Beyond T2 with three-electron density matrices: the peroxynitrite ion (OONO⁻), (6e, 6o)

The model geometry is planar Cs, with these bond lengths in Å: O1–O2 1.35; N–O2 1.33; N–O3 1.21. Angles: O1–O2–N 118°, O3–N–O2 116°. Dihedral: O1–O2–N–O3 0°. H is the Coulomb Hamiltonian of 6 electrons in the 6 natural orbitals of a ¹A′ CASSCF/STO-3G solution, with 13 inner orbitals (11 a′, 2 a″) kept full. This finite model is defined by its integrals in double precision, and its lower bounds say nothing about the continuum.

Orbitals (Cs labels; main atomic weights):
1 (a′): σ(N–O); N 2p 48%, O3 2p 26%
2 (a′): σ(N–O); N 2p 39%, O2 2p 30%, O3 2p 30%
3 (a″): π(N–O3); O3 2p 62%, N 2p 30%
4 (a″): π*(N–O); N 2p 49%, O3 2p 38%
5 (a′): σ*(N–O); N 2p 26%, N 2s 24%, O3 2p 22%
6 (a′): σ*(N–O); N 2p 53%, O2 2p 19%

The determinant Φ with occupations |222000⟩ lies at −274.9418 hartree. E is H's lowest singlet eigenvalue, in millihartree (mEh) from there, and −E will be called the correlation energy. How much of the gap that the two-electron conditions leave do the four three-electron conditions close, and which of them matter?

Energy bounds are rounded outwards (lower ones down, upper ones up). The gaps and percentages that follow come from the printed numbers.

⟨H⟩ is linear in the one- and two-electron density matrices (the moments), so its minimum under conditions that every state obeys is a lower bound, here certified in interval arithmetic. The minimizing moments are called the optimum. With annihilators a, occupations n = a†a and their total N, ⟨B†B⟩ ≥ 0 for any linear combination B of monomials aa (D), a†a† (Q) or a†a (G). For aaa (T1) or a†aa (T2), the three-electron terms cancel in ⟨B†B + BB†⟩ ≥ 0. The moments are spin-invariant, and obey the sum rules ⟨X(N − 6)⟩ = ⟨XS_z⟩ = 0 for X = 1 or a†a.

Full CI (95 ¹A′ functions) gives a state Ψ with the leading weights |222000⟩ 0.922, |220200⟩ 0.044, |112011⟩ 0.0066, |211110⟩ 0.0055, |121110⟩ 0.0038, |022020⟩ 0.0036. Ψ proves E ≤ −113.9214 and is numerically exact, so a lower bound's gap to that is its own slack. With two-electron moments alone:
conditions | E ≥ | gap | gap over −E | seconds
DQG | −120.41 | 6.4886 | 5.7% | 0.1
DQG+T1 | −115.98 | 2.0586 | 1.8% | 0.2
DQG+T1+T2 | −114.193 | 0.2716 | 0.24% | 1.1

T1 and T2 each ask only that a sum of two squares be positive. With three-electron moments as further unknowns, each square can be held positive alone: ⟨B†B⟩ ≥ 0 for B of type aaa (D3) and a†a†a† (Q3), which add up to T1, and a†aa (E3) and a†a†a (F3), which add up to T2. The sum rules, now also with X = a†a†aa, tie the 20 electron triples to the 15 pairs. The unknowns grow from 204 to 1,579, and the new conditions are matrices of these sizes, by spatial symmetry.
operators | a′ | a″
D3, Q3, spin 1/2 | 36 | 34
D3, Q3, spin 3/2 | 8 | 12
E3, F3, spin 1/2 | 112 | 104
E3, F3, spin 3/2 | 44 | 46

Each line below adds some of them to DQG+T1+T2. An eigenvalue is the least value of a condition's mean square over B with coefficients of norm 1, and the last column has those below −10⁻⁵ of the conditions left out, at the optimum found. That optimum is uncertified. Its three-electron moments do not enter ⟨H⟩ and need not be unique, so one violated inequality can sometimes be mended at no cost, even where the whole condition cannot.
added | E ≥ | gap over −E | share of the DQG+T1+T2 gap closed | seconds | eigenvalues
D3 and Q3 | −114.192 | 0.24% | 0.4% | 8.7 | E3 −0.0016, F3 −0.0018
E3 | −113.9445 | 0.020% | 91% | 13 | Q3 −0.00047, F3 −0.00064
F3 | −113.9513 | 0.026% | 89% | 12 | D3 −0.00057, Q3 −0.00001, E3 −0.00080
E3 and F3 | −113.9255 | 0.0036% | 98% | 12 | –
all four | −113.9251 | 0.0032% | 99% | 14 | –

With D3 and Q3, the optimum violates F3, for example on orbitals 1, 2 [σ(N–O)], 3 [π(N–O3)] and 5, 6 [σ*(N–O)]. Take B₁ = a†₃↑a†₆↑a₂↓, B₂ = a†₃↑a†₅↑a₁↓, B₃ = a†₁↑a†₃↑a₅↓ and B₄ = a†₂↑a†₃↑a₆↓.
rounded mean of | Ψ | optimum
B₁†B₁ = n₂↓(1−n₃↑)(1−n₆↑) = n₂↓ − n₂↓n₃↑ − n₂↓n₆↑ + n₂↓n₃↑n₆↑ | 0.04859 | 0.04839
B₂†B₂ = n₁↓(1−n₃↑)(1−n₅↑) | 0.04850 | 0.04831
B₃†B₃ = (1−n₁↑)(1−n₃↑)n₅↓ | 0.00048 | 0.00044
B₄†B₄ = (1−n₂↑)(1−n₃↑)n₆↓ | 0.00043 | 0.00029
B₁†B₂ = −(1−n₃↑)a†₂↓a†₅↑a₆↑a₁↓ | 0.00062 | 0.00048
B₁†B₃ = −(1−n₃↑)a†₁↑a†₂↓a₆↑a₅↓ | −0.00267 | −0.00253
B₁†B₄ = (1−n₃↑)a†₂↑a†₂↓a₆↓a₆↑ | −0.00347 | −0.00308
B₂†B₃ = (1−n₃↑)a†₁↑a†₁↓a₅↓a₅↑ | −0.00380 | −0.00389
B₂†B₄ = −(1−n₃↑)a†₁↓a†₂↑a₆↓a₅↑ | −0.00269 | −0.00257
B₃†B₄ = −(1−n₃↑)a†₂↑a†₅↓a₆↓a₁↑ | 0.00038 | 0.00012
For B = B₁ + B₂ + 6B₃ + 6B₄, the last column gives ⟨B†B⟩ = 0.04839 + 0.04831 + 36×0.00044 + 36×0.00029 + 2×0.00048 − 12×0.00253 − 12×0.00308 − 12×0.00389 − 12×0.00257 + 72×0.00012 = −0.01226, against 0.00689 in Ψ. T2 lets this pass, because the optimum's ⟨BB†⟩ is about 65, which makes up for it. Imposing this 4×4 block alone gains next to nothing.

The optima can be compared with Ψ. In this selection, n with no arrow counts both spins, and S is an orbital's spin.
rounded mean of | Ψ | all four | DQG+T1+T2 | DQG
n₁ | 1.976 | 1.976 | 1.976 | 1.971
n₂ | 1.971 | 1.971 | 1.970 | 1.969
n₃ | 1.893 | 1.893 | 1.893 | 1.885
n₄ | 0.107 | 0.107 | 0.107 | 0.115
n₅ | 0.030 | 0.030 | 0.031 | 0.031
n₆ | 0.023 | 0.023 | 0.023 | 0.028
a†₄↑a†₄↓a₃↓a₃↑ | −0.206 | −0.206 | −0.206 | −0.213
a†₅↑a†₅↓a₁↓a₁↑ | −0.062 | −0.062 | −0.063 | −0.082
a†₆↑a†₆↓a₂↓a₂↑ | −0.060 | −0.060 | −0.061 | −0.078
S₃·S₄ | −0.010 | −0.010 | −0.009 | −0.008
S₅·S₆ | −0.006 | −0.006 | −0.006 | −0.004

So −113.9251 ≤ E ≤ −113.9214. The three-electron conditions divide the gap by about 0.2716/0.0037 = 73, for 13 times the run time.